The spin of five strongly repelling electrons on a seven-site cluster with 10 bonds

The seven sites have one orbital each, and the 10 bonds are 1–2–…–7, 1–6, 1–7, 2–7 and 4–7. The Hamiltonian is H = −t Σ hᵢⱼ + U Σ nᵢ↑nᵢ↓, where hᵢⱼ = Σσ (c†ᵢσ cⱼσ + h.c.) hops along a bond. Here t = −1, so energies are in units of |t|.

This finite Hubbard model holds five electrons, and E(S) is its lowest energy with total spin S. Which spin does the ground state have at large U, and from which U on can that be proved?

Each U that suffices for the proof is rounded up, as are bounds marked ≤. Ratios come from the printed numbers.

The one-electron levels are −2.4409, −1.2719, −1, −0.3918, 1, 1.0913 and 3.0133. The fully polarized state fills the lowest five, for an energy of −4.1046 at any U. Let T be the hopping, P project on states with no doubly occupied site, and Q = 1 − P. At U = ∞ only PTP is left.

S | multiplets in P | in Q | lowest of T | lowest of PTP
1/2 | 105 | 385 | −8.4256 | −4.5559
3/2 | 84 | 140 | −7.5455 | −4.5181
5/2 | 21 | 0 | −4.1046 | −4.1046

The doublet wins at U = ∞, and since that state feels no repulsion, its energy E* ≈ −4.5559 is an upper bound at every U. For another spin, let γ be the height of PTP above E*, and κ the depth of T below E*, so that Q(H − E*)Q ≥ U − κ. With B = QTP, the Schur complement shows that this spin lies above E* once U > κ + ‖B(PTP − E*)⁻¹B†‖, and more crudely once U > κ + ‖B‖²/γ. For S = 3/2 the crude value is about 2.9896 + 14.03/0.0378. Keeping all of QHQ gives the exact U at which the spin passes E*. Each value is rounded up and verified (0.03 s in all), and covers every larger U. S = 5/2 has no states in Q, and stays above E*.

S | κ | γ | ‖B‖² | U that suffices: crude | with the resolvent | with all of QHQ
3/2 | 2.9896 | 0.0378 | 14.03 | 375 | 200 | 195

So the ground state is a doublet for every U ≥ 195. The crude test asks for 1.92 times that, and the resolvent for 1.03 times. The doublet's own energy is lower at finite U, and an upper bound found at one U holds for all smaller U. Using it in place of E* extends the proof a step at a time.

from U | E(1/2) ≤ | first other spin to reach it | proved down to U
195 | −4.5924 | 3/2 | 99.2
99.2 | −4.6283 | 3/2 | 66.9
66.9 | −4.6643 | 3/2 | 50.5
50.5 | −4.7008 | 3/2 | 40.4
40.4 | −4.7385 | 3/2 | 33.5
33.5 | −4.7779 | 3/2 | 28.4
28.4 | −4.8199 | 3/2 | 24.4
24.4 | −4.8655 | 3/2 | 21.2

Together these prove S = 1/2 for all U ≥ 21.2, where we stop. Uncertified values of E(S) − E*, for the spins that depend on U, are:

U | S = 1/2 | S = 3/2
5 | −1.403 | −1.226
10 | −0.773 | −0.673
20 | −0.382 | −0.329
50 | −0.146 | −0.110
100 | −0.072 | −0.036
200 | −0.036 | 0.001
500 | −0.014 | 0.023

Other electron numbers N < 7 go the same way.

N | E* | other S | κ | γ | ‖B‖² | U with the resolvent | with all of QHQ
2 | −4.1389 (S = 0) | 1 | −0.4261 | 0.4261 | 0.00 | 0 | 0
3 | −4.9794 (S = 1/2) | 3/2 | −0.2666 | 0.2666 | 0.00 | 0 | 0
4 | −5.2314 (S = 1) | 0 | 2.1942 | 0.2157 | 19.41 | 35 | 29.7
4 | the same | 2 | −0.1268 | 0.1268 | 0.00 | 0 | 0
6 | −3.0133 (S = 3) | 0 | 6.4123 | 0.1916 | 23.32 | 59.7 | 52.6
6 | the same | 1 | 5.8041 | 0.1432 | 20.32 | 64 | 57.7
6 | the same | 2 | 3.5322 | 0.0635 | 13.37 | 59.9 | 55.8